Anticommuting sets for the transverse-field Ising model on an infinite decorated chain of three sites per cell

Each site has a spin ½ with Pauli matrices X, Y, Z, and a string is a product of these. H is the sum of h over all shifts of the site numbers by multiples of 3. Enclose the ground-state energy per cell, e₀, for
  (a) h = Z₁Z₂ − Z₁Z₃ + Z₁Z₄ + Z₂Z₃ + Z₂Z₅ + Z₃Z₅ − 3X₁ − 4X₂ − 5X₃
  (b) h = 2Z₁Z₂ + 2Z₁Z₃ − 3Z₁Z₄ − 3Z₂Z₃ − 2Z₂Z₅ − 3Z₃Z₅ − X₁ − 5X₂ − 5X₃
  (c) h = −2Z₁Z₂ − 2Z₁Z₃ − 2Z₁Z₄ − 2Z₂Z₃ − 2Z₂Z₅ − 2Z₃Z₅ − X₁ − X₂ − X₃

Bounds are rounded outwards (lower ones down, upper ones up). Percentages come from the rounded numbers as printed.

(a) Giving each term its own lowest eigenvalue, e₀ ≥ −18. After averaging the state over shifts, a string and its shifts have the same mean. These terms anticommute:
  Z₁Z₂ with X₁, X₂
  Z₁Z₃ with X₁, X₃
  Z₁Z₄ with X₁, X₄
  Z₂Z₃ with X₂, X₃
  Z₂Z₅ with X₂, X₅
  Z₃Z₅ with X₃, X₅
A sum Σ aP of mutually anticommuting strings squares to Σ a², so it is at least −√(Σ a²). Splitting the terms into such groups,
  −3X₁ + Z₁Z₂ ≥ −√(9 + 1) = −√10
  −4X₂ + Z₂Z₃ ≥ −√(16 + 1) = −√17
  −5X₃ − Z₁Z₃ ≥ −√(25 + 1) = −√26
  Z₁Z₄ + Z₂Z₅ + Z₃Z₅ ≥ −3 (term by term)
and e₀ ≥ −3 − √10 − √17 − √26 ≥ −15.3845.

Putting a = ⟨P⟩ gives Σ⟨P⟩² ≤ 1 on any such set. These inequalities can be added with weights, even where the sets overlap. The weighted sets
  1 × {Z₁Z₂, X₁}
  1 × {Z₁Z₂, X₂}
  2 × {Z₁Z₃, X₃}
  1 × {Z₂Z₃, X₂}
  1 × {Z₂Z₃, X₃}
  2 × {Z₁Z₄, X₁}
  2 × {Z₂Z₅, X₂}
  2 × {Z₃Z₅, X₃}
add up to 2⟨Z₁Z₂⟩² + 2⟨Z₁Z₃⟩² + 2⟨Z₁Z₄⟩² + 2⟨Z₂Z₃⟩² + 2⟨Z₂Z₅⟩² + 2⟨Z₃Z₅⟩² + 3⟨X₁⟩² + 4⟨X₂⟩² + 5⟨X₃⟩² ≤ 12. By Cauchy–Schwarz, with each squared coupling divided by its coefficient in that sum,
  ⟨h⟩² ≤ 12·(1/2 + 1/2 + 1/2 + 1/2 + 1/2 + 1/2 + 9/3 + 16/4 + 25/5) = 180,
so e₀ ≥ −6√5 ≥ −13.4165.

For an upper bound, take the state (unnormalized, with Z = 1 on ↑), repeated every three sites:
  3|↑↑↑⟩ + 3|↑↑↓⟩ + 4|↑↓↑⟩ + 3|↑↓↓⟩ + 3|↓↑↑⟩ + 4|↓↑↓⟩ + 3|↓↓↑⟩ + 3|↓↓↓⟩ on sites 1, 2 and 3, with ⟨X₁⟩ = ⟨X₂⟩ = ⟨X₃⟩ = 42/43, ⟨Z₁⟩ = ⟨Z₂⟩ = ⟨Z₃⟩ = 0, ⟨Z₁Z₂⟩ = ⟨Z₂Z₃⟩ = −7/43, ⟨Z₁Z₃⟩ = 7/43
A term's mean is the product of its parts' means in the blocks. This gives ⟨h⟩ = −7/43 − 7/43 − 7/43 − 3·(42/43) − 4·(42/43) − 5·(42/43) = −525/43 ≤ −12.2093.

Hence −13.4165 ≤ e₀ ≤ −12.2093, a gap of 9.9% of the trial energy's depth below the spectrum's mean (at 0). A ring of 12 sites gives −12.404 (uncertified).

(b) Term by term, e₀ ≥ −26. Grouping the terms,
  −X₁ − 3Z₁Z₄ ≥ −√(1 + 9) = −√10
  −5X₂ − 3Z₂Z₃ ≥ −√(25 + 9) = −√34
  −5X₃ − 3Z₃Z₅ ≥ −√(25 + 9) = −√34
  2Z₁Z₂ + 2Z₁Z₃ − 2Z₂Z₅ ≥ −6 (term by term)
and e₀ ≥ −6 − √10 − 2√34 ≥ −20.8242.

The weighted sets
  4 × {Z₁Z₂, X₂}
  4 × {Z₁Z₃, X₃}
  4 × {Z₂Z₃, X₂}
  2 × {Z₂Z₃, X₃}
  5 × {Z₁Z₄, X₁}
  4 × {Z₂Z₅, X₂}
  6 × {Z₃Z₅, X₃}
add up to 4⟨Z₁Z₂⟩² + 4⟨Z₁Z₃⟩² + 5⟨Z₁Z₄⟩² + 6⟨Z₂Z₃⟩² + 4⟨Z₂Z₅⟩² + 6⟨Z₃Z₅⟩² + 5⟨X₁⟩² + 12⟨X₂⟩² + 12⟨X₃⟩² ≤ 29. By Cauchy–Schwarz,
  ⟨h⟩² ≤ 29·(4/4 + 4/4 + 9/5 + 9/6 + 4/4 + 9/6 + 1/5 + 25/12 + 25/12) = 2117/6,
so e₀ ≥ −18.7839.

For an upper bound, take these blocks side by side, repeated every three sites:
  |↓⟩ on site 1, with ⟨X₁⟩ = 0, ⟨Z₁⟩ = −1
  4|↑⟩ + |↓⟩ on site 2, with ⟨X₂⟩ = 8/17, ⟨Z₂⟩ = 15/17
  3|↑⟩ + |↓⟩ on site 3, with ⟨X₃⟩ = 3/5, ⟨Z₃⟩ = 4/5
This gives ⟨h⟩ = 2·(−1)·(15/17) + 2·(−1)·(4/5) − 3·(−1)·(−1) − 3·(15/17)·(4/5) − 2·(15/17)·(15/17) − 3·(4/5)·(15/17) − 5·(8/17) − 5·(3/5) ≤ −17.5100.

Hence −18.7839 ≤ e₀ ≤ −17.5100, a gap of 7.3% of the trial energy's depth below the spectrum's mean (at 0). A ring of 12 sites gives −17.626.

(c) Term by term, e₀ ≥ −15. Grouping the terms,
  −X₁ − 2Z₁Z₂ ≥ −√(1 + 4) = −√5
  −X₂ − 2Z₂Z₃ ≥ −√(1 + 4) = −√5
  −X₃ − 2Z₁Z₃ ≥ −√(1 + 4) = −√5
  −2Z₁Z₄ − 2Z₂Z₅ − 2Z₃Z₅ ≥ −6 (term by term)
and e₀ ≥ −6 − 3√5 ≥ −12.7083.

The weighted sets
  1 × {Z₁Z₂, X₁}
  1 × {Z₁Z₃, X₃}
  1 × {Z₂Z₃, X₂}
  1 × {Z₁Z₄, X₁}
  1 × {Z₂Z₅, X₂}
  1 × {Z₃Z₅, X₃}
add up to ⟨Z₁Z₂⟩² + ⟨Z₁Z₃⟩² + ⟨Z₁Z₄⟩² + ⟨Z₂Z₃⟩² + ⟨Z₂Z₅⟩² + ⟨Z₃Z₅⟩² + 2⟨X₁⟩² + 2⟨X₂⟩² + 2⟨X₃⟩² ≤ 6. By Cauchy–Schwarz,
  ⟨h⟩² ≤ 6·(4 + 4 + 4 + 4 + 4 + 4 + 1/2 + 1/2 + 1/2) = 153,
so e₀ ≥ −3√17 ≥ −12.3694.

For an upper bound, take the state, repeated every three sites:
  |↓↑↓⟩ + 7|↓↓↓⟩ on sites 1, 3 and 5, with ⟨X₁⟩ = ⟨X₅⟩ = 0, ⟨Z₁⟩ = ⟨Z₅⟩ = −1, ⟨X₃⟩ = 7/25, ⟨Z₃⟩ = −24/25, ⟨Z₁Z₃⟩ = ⟨Z₃Z₅⟩ = 24/25
This gives ⟨h⟩ = −2·(−1)·(−1) − 2·(24/25) − 2·(−1)·(−1) − 2·(−1)·(−24/25) − 2·(−1)·(−1) − 2·(24/25) − 7/25 = −12.04.

Hence −12.3694 ≤ e₀ ≤ −12.04, a gap of 2.7% of the trial energy's depth below the spectrum's mean (at 0). A ring of 12 sites gives −12.196.